Ising model on the edge-decorated honeycomb lattice: how to share the energy among clusters

The infinite edge-decorated honeycomb lattice has sites (2,0), (0,2) of type A and (3,0), (1,1), (0,3) of type B, repeated with periods (2,2) and (−2,4), with metric R² = x² + xy + y². Each site has a spin σ = ±1, and H = Σ J σᵢσⱼ − Σ h σᵢ, counting each pair once, with couplings labelled by symmetry class.

class | R² | example | pairs per site
1 | 1 | (2,0) to (1,1), A–B | 6/5
2 | 3 | (3,0) to (1,1), B–B | 6/5
3 | 4 | (2,0) to (0,2), A–A | 3/5

Bound the ground-state energy per site, E₀, for (J₁, J₂, J₃, h) = (4, 1, 1, 1), (8, 3, 5, 2) and (−5, 5, 1, 7).

With spatial averages M = ⟨σ⟩ and C = ⟨σᵢσⱼ⟩, the energy per site is E = (6/5)J₁C₁ + (6/5)J₂C₂ + (3/5)J₃C₃ − (2/5)hM_A − (3/5)hM_B. If a cluster's energy ε averages to E over its symmetry images, then E₀ ≥ min ε. Equal shares divide each coefficient by the number of such terms in the cluster. Optimized shares, from a linear program, move weight between terms that are congruent under the lattice's symmetries. Consistent marginals also allow differences of congruent products that are not in H, which average to zero too. Every bound is checked exactly on all states. The clusters need not be nested, and a site's letter also stands for its value.

sites | cluster | terms in M_A, M_B, C₁, C₂, C₃ | states up to symmetry
4 | a (2,−1), b (2,0), c (3,0), d (0,2) | 2, 2, 2, 1, 1 | 12
7 | a (2,−2), b (2,−1), c (2,0), d (3,0), e (4,0), f (1,1), g (0,2) | 4, 3, 6, 3, 3 | 40
9 | a (2,−1), b (2,0), c (3,0), d (4,0), e (1,1), f (−1,2), g (0,2), k (0,3), l (0,4) | 4, 5, 8, 6, 3 | 272
12 | a (2,0), b (3,0), c (4,0), d (1,1), e (4,1), f (0,2), g (4,2), k (0,3), l (3,3), m (0,4), o (1,4), p (2,4) | 6, 6, 12, 6, 6 | 414

The 7-site cluster can be checked by hand. The table below lists its states up to symmetry, with their sums of the terms in M_A, M_B, C₁, C₂, C₃, and their energies.
For (4, 1, 1, 1), equal shares for (M_A, M_B, C₁, C₂, C₃) are (−1/10, −1/5, 4/5, 2/5, 1/5), which gives ε₁ ≥ −17/5. Adding −(1/10)(ab + de + fg) + (1/10)(bc + cd + cf), which averages to 0, gives ε₁′ ≥ −16/5.
For (8, 3, 5, 2), equal shares are (−1/5, −2/5, 8/5, 6/5, 1), which gives ε₂ ≥ −33/5. Adding (2/15)(a + e + g) − (2/5)c − (2/3)(ab + de + fg) + (2/3)(bc + cd + cf), which averages to 0, gives ε₂′ ≥ −83/15.
For (−5, 5, 1, 7), equal shares are (−7/10, −7/5, −1, 2, 1/5), which gives ε₃ ≥ −43/5. Adding (1/2)(ab + de + fg) − (1/2)(bc + cd + cf), which averages to 0, gives ε₃′ ≥ −38/5.

abcdefg | sums of its terms | 10ε₁ | 5ε₁′ | 5ε₂ | 15ε₂′ | 10ε₃ | 5ε₃′
+++++++ | 4, 3, 6, 3, 3 | 56 | 28 | 71 | 213 | −64 | −32
++++++− | 2, 3, 4, 3, 1 | 38 | 20 | 47 | 157 | −34 | −22
+++++−+ | 4, 1, 2, −1, 3 | 12 | 6 | 19 | 57 | −76 | −38
+++++−− | 2, 1, 4, −1, 1 | 26 | 12 | 27 | 57 | −86 | −38
++++−+− | 0, 3, 2, 3, −1 | 20 | 12 | 23 | 101 | −4 | −12
++++−−+ | 2, 1, 0, −1, 1 | −6 | −2 | −5 | 1 | −46 | −28
++++−−− | 0, 1, 2, −1, −1 | 8 | 4 | 3 | 1 | −56 | −28
+++−+−+ | 4, −1, −2, −1, 3 | −16 | −8 | −9 | −27 | −8 | −4
+++−+−− | 2, −1, 0, −1, 1 | −2 | −2 | −1 | −27 | −18 | −4
+++−−−− | 0, −1, 2, −1, −1 | 12 | 4 | 7 | −27 | −28 | −4
++−++++ | 2, 3, 0, 3, −3 | −2 | −4 | −5 | −63 | −2 | 14
++−+++− | 0, 3, −2, 3, −1 | −12 | −8 | −9 | −59 | 36 | 28
++−++−+ | 2, 1, 0, −1, −3 | −14 | −8 | −25 | −83 | −54 | −22
++−++−− | 0, 1, 2, −1, −1 | 8 | 2 | 3 | −23 | −56 | −18
++−+−+− | −2, 3, −4, 3, 1 | −22 | −12 | −13 | −55 | 74 | 42
++−+−−+ | 0, 1, −2, −1, −1 | −24 | −12 | −29 | −79 | −16 | −8
++−+−−− | −2, 1, 0, −1, 1 | −2 | −2 | −1 | −19 | −18 | −4
++−−+−+ | 2, −1, 0, −1, −3 | −10 | −4 | −21 | −31 | −26 | −18
++−−+−− | 0, −1, 2, −1, −1 | 12 | 6 | 7 | 29 | −28 | −14
++−−−−− | −2, −1, 4, −1, 1 | 34 | 16 | 35 | 89 | −30 | −10
+−++−+− | 0, 1, −2, −1, −1 | −24 | −10 | −29 | −55 | −16 | −18
+−++−−+ | 2, −1, −4, −1, 1 | −34 | −16 | −33 | −83 | 22 | 6
+−++−−− | 0, −1, −2, −1, −1 | −20 | −10 | −25 | −83 | 12 | 6
+−+−+−+ | 4, −3, −6, 3, 3 | −28 | −14 | −13 | −39 | 140 | 70
+−+−+−− | 2, −3, −4, 3, 1 | −14 | −8 | −5 | −39 | 130 | 70
+−+−−−− | 0, −3, −2, 3, −1 | 0 | −2 | 3 | −39 | 120 | 70
+−−+−+− | −2, 1, −4, −1, 1 | −34 | −16 | −33 | −75 | 22 | 6
+−−+−−+ | 0, −1, −2, −1, −1 | −20 | −8 | −25 | −27 | 12 | −4
+−−+−−− | −2, −1, 0, −1, 1 | 2 | 2 | 3 | 33 | 10 | 0
+−−−+−+ | 2, −3, 0, 3, −3 | 10 | 8 | 7 | 93 | 82 | 26
+−−−+−− | 0, −3, 2, 3, −1 | 32 | 18 | 35 | 153 | 80 | 30
+−−−−−− | −2, −3, 4, 3, 1 | 54 | 28 | 63 | 213 | 78 | 34
−+++−+− | −2, 3, 0, 3, −3 | 2 | 4 | −1 | 45 | 26 | −2
−+++−−− | −2, 1, 0, −1, −3 | −10 | −4 | −21 | −55 | −26 | −18
−++−−−− | −2, −1, 0, −1, −3 | −6 | −4 | −17 | −83 | 2 | 6
−+−+−+− | −4, 3, −6, 3, 3 | −32 | −16 | −17 | −51 | 112 | 56
−+−+−−− | −4, 1, −2, −1, 3 | −12 | −6 | −5 | −15 | 20 | 10
−+−−−−− | −4, −1, 2, −1, 3 | 24 | 12 | 31 | 93 | 8 | 4
−−+−−−− | −2, −3, 0, 3, −3 | 14 | 4 | 11 | −39 | 110 | 70
−−−−−−− | −4, −3, 6, 3, 3 | 76 | 38 | 91 | 273 | 76 | 38

For (4, 1, 1, 1), take σ = −1 on type A and σ = +1 on type B. Its moments (M_A, M_B, C₁, C₂, C₃) are (−1, 1, −1, 1, 1), so E₀ ≤ −16/5. The table gives a lowest state of each cluster under equal shares, and its lower bounds. Gaps, in brackets, are relative to the ordering energy (a uniformly random configuration’s energy minus this one’s), 16/5. Consistent marginals gain nothing over optimized shares on these clusters. An entry “same” repeats the bound to its left.

sites | lowest state | equal | optimized
4 | +−++ | −24/5 (50%) | −21/5 (31%)
7 | +−++−−+ | −17/5 (6.3%) | −16/5
9 | +−+−++−+− | −16/5 | same
12 | −+−++−−++−+− | −16/5 | same

So E₀ = −16/5. On 4 sites equal shares pick +−++, which, averaged over the cluster's symmetries, gives ⟨b⟩ = −1 but ⟨d⟩ = 1, although these are congruent.

For (8, 3, 5, 2), take σ = −1 only where 8x + y ≡ 0, 2, 6, 10, 12, 15 mod 18 (15-site cell). Its moments are (1/3, −1/9, −1/3, −1/3, −1/3), so E₀ ≤ −83/15. Gaps, in brackets, are relative to the ordering energy, 83/15. Consistent marginals gain nothing over optimized shares on these clusters.

sites | lowest state | equal | optimized
4 | +−++ | −51/5 (84%) | −9 (63%)
7 | +−++−−+ | −33/5 (19%) | −83/15
9 | +−−+++−−+ | −181/25 (31%) | −83/15
12 | ++−−−−++++−− | −33/5 (19%) | same

So E₀ = −83/15.

For (−5, 5, 1, 7), take σ = −1 only where x − y ≡ 0 mod 6 (5-site cell). Its moments are (1, 1/3, 1/3, −1/3, 1), so E₀ ≤ −38/5. Gaps, in brackets, are relative to the ordering energy, 38/5. Consistent marginals gain nothing over optimized shares on these clusters.

sites | lowest state | equal | optimized
4 | ++−+ | −41/5 (7.9%) | same
7 | +++++−− | −43/5 (13%) | −38/5
9 | ++++−++++ | −243/25 (28%) | −38/5
12 | +++−−+++++−+ | −41/5 (7.9%) | same

So E₀ = −38/5. On 7 sites equal shares pick +++++−−, which gives ⟨bc⟩ = 1/3 but ⟨ab⟩ = 1.

The linear programs for the two largest clusters took 0.1 s on 9 sites and 0.1 s on 12 sites.